Three spin-½ fermions in a tilted lattice of three wells, in one dimension

Three spin-½ fermions (ħ = m = 1) move in the continuum between hard walls at x = ±3, in the potential v(x) = −0.5 cos(πx) + 0.5x. They have the softened dipolar repulsion w(r) = 0.5/(r² + 0.5625)^(3/2). E is the lowest doublet, and E′ the lowest quartet.

Bounds, including those on w, one-particle levels and Onsager's cost, are rounded outwards (lower ones down, upper ones up). Gaps come from the printed numbers.

The lowest one-particle levels are:
orbital | free wavenumber | energy to first order in v | certified at least
1 | (1/6)π | 0.137 + 0 | −0.418
2 | (1/3)π | 0.548 + 0 | 0.413
3 | (1/2)π | 1.234 − 0.250 | 1.359
4 | (2/3)π | 2.193 + 0 | 2.178
Dropping w gives E ≥ −2 × 0.418 + 0.413 = −0.423, and w ≥ w(6) ≥ 0.002 for each of three pairs raises that to −0.417.

Onsager: w is positive definite, so the three particles with countercharges 0.8, 0.9 and 0.7 at −2.25, −1.25 and 0.25 have energy ≥ 0, self-terms included. In place of their repulsion, v gains 0.8w(|x + 2.25|) + 0.9w(|x + 1.25|) + 0.7w(|x − 0.25|), at a cost of ½(3 + 0.8² + 0.9² + 0.7²)w(0) + 0.72w(1) + 0.63w(1.5) + 0.56w(2.5) ≤ 3.195. The new levels give E ≥ 2 × 0.701 + 1.181 − 3.195 = −0.612, worse than dropping w.

A preliminary trial state gives E ≤ 0.51. Bazley's inequality w ≥ P[P(w + c)⁻¹P]⁻¹P − c holds for any projection P and shift c > 0. If P keeps the orbital products with energy under the cutoff 0.51 + 3c, all others stay at or above 0.51, and a finite matrix gives the bound. Projected singly, the pairs in the orbitals (1,1,2), even or odd under exchange, would trade means for harmonic means:
pair | number | ⟨w⟩ | 1/⟨1/(w + 0.2)⟩ − 0.2
(1,1) even | 1 | 0.607 | 0.393
(1,2) odd | 1.5 | 0.264 − 0.143 ≈ 0.121 | 0.084
(1,2) even | 0.5 | 0.264 + 0.143 ≈ 0.407 | 0.197
First order is about −0.423 + 0.607 + 1.5 × 0.121 + 0.5 × 0.407 ≈ 0.569. The cutoff 1.11 keeps three doublets and gives 0.294. The best trial state's main configurations in the first eight orbitals have these uncertified weights.
orbitals | energy | in that matrix's lowest state | in the best trial state
(1,1,2) | −2 × 0.418 + 0.413 = −0.423 | 0.9760 | 0.9485
(1,1,3) | −2 × 0.418 + 1.359 = 0.523 | 0.0201 | 0.0399
(1,2,2) | −0.418 + 2 × 0.413 = 0.408 | 0.0039 | 0.0027
(1,2,4) | −0.418 + 0.413 + 2.178 = 2.173 | left out | 0.0021
(2,2,3) | 2 × 0.413 + 1.359 = 2.185 | left out | 0.0017
(1,1,4) | −2 × 0.418 + 2.178 = 1.342 | left out | 0.0010
(2,3,4) | 0.413 + 1.359 + 2.178 = 3.950 | left out | 0.0006
all others | – | under 0.0005 | 0.0035

Rayleigh–Ritz gives upper bounds, and gaps are relative to w's effect, 0.922.
c | cutoff | states | lower | upper | gap | time
0.2 | 1.11 | 3 | 0.29 | 0.54 | 27% | 20 ms
0.7 | 2.61 | 10 | 0.430 | 0.518 | 9.5% | 20 ms
2 | 6.51 | 40 | 0.486 | 0.504 | 2.0% | 30 ms
5 | 15.51 | 170 | 0.4981 | 0.4995 | 0.15% | 40 ms
10 | 30.51 | 498 | 0.499056 | 0.499141 | 0.0092% | 0.15 s
20 | 60.51 | 1454 | 0.4991150 | 0.4991182 | 0.00035% | 1.2 s
So 0.4991150 ≤ E ≤ 0.4991182. The trial state has ⟨Σw⟩ ≈ 0.850 and largest natural occupations 1.990, 1.000, 0.007, 0.002.

The same method encloses the other state.
state | bound without w | main orbitals and weight | lower | upper | minus E
lowest quartet | 1.354 | (1,2,3), 98% | 1.6621685 | 1.6621733 | [1.1630503, 1.1630583]

Other repulsions give:
w | E | E′ − E
0.05/(r² + 0.5625)^(3/2) | [−0.32319, −0.32317] | [1.71108, 1.71112]
0.125/(r² + 0.5625)^(3/2) | [−0.17828, −0.17826] | [1.61442, 1.61445]
0.25/(r² + 0.5625)^(3/2) | [0.05626, 0.05630] | [1.45785, 1.45791]
0.75/(r² + 0.5625)^(3/2) | [0.90407, 0.90420] | [0.89703, 0.89717]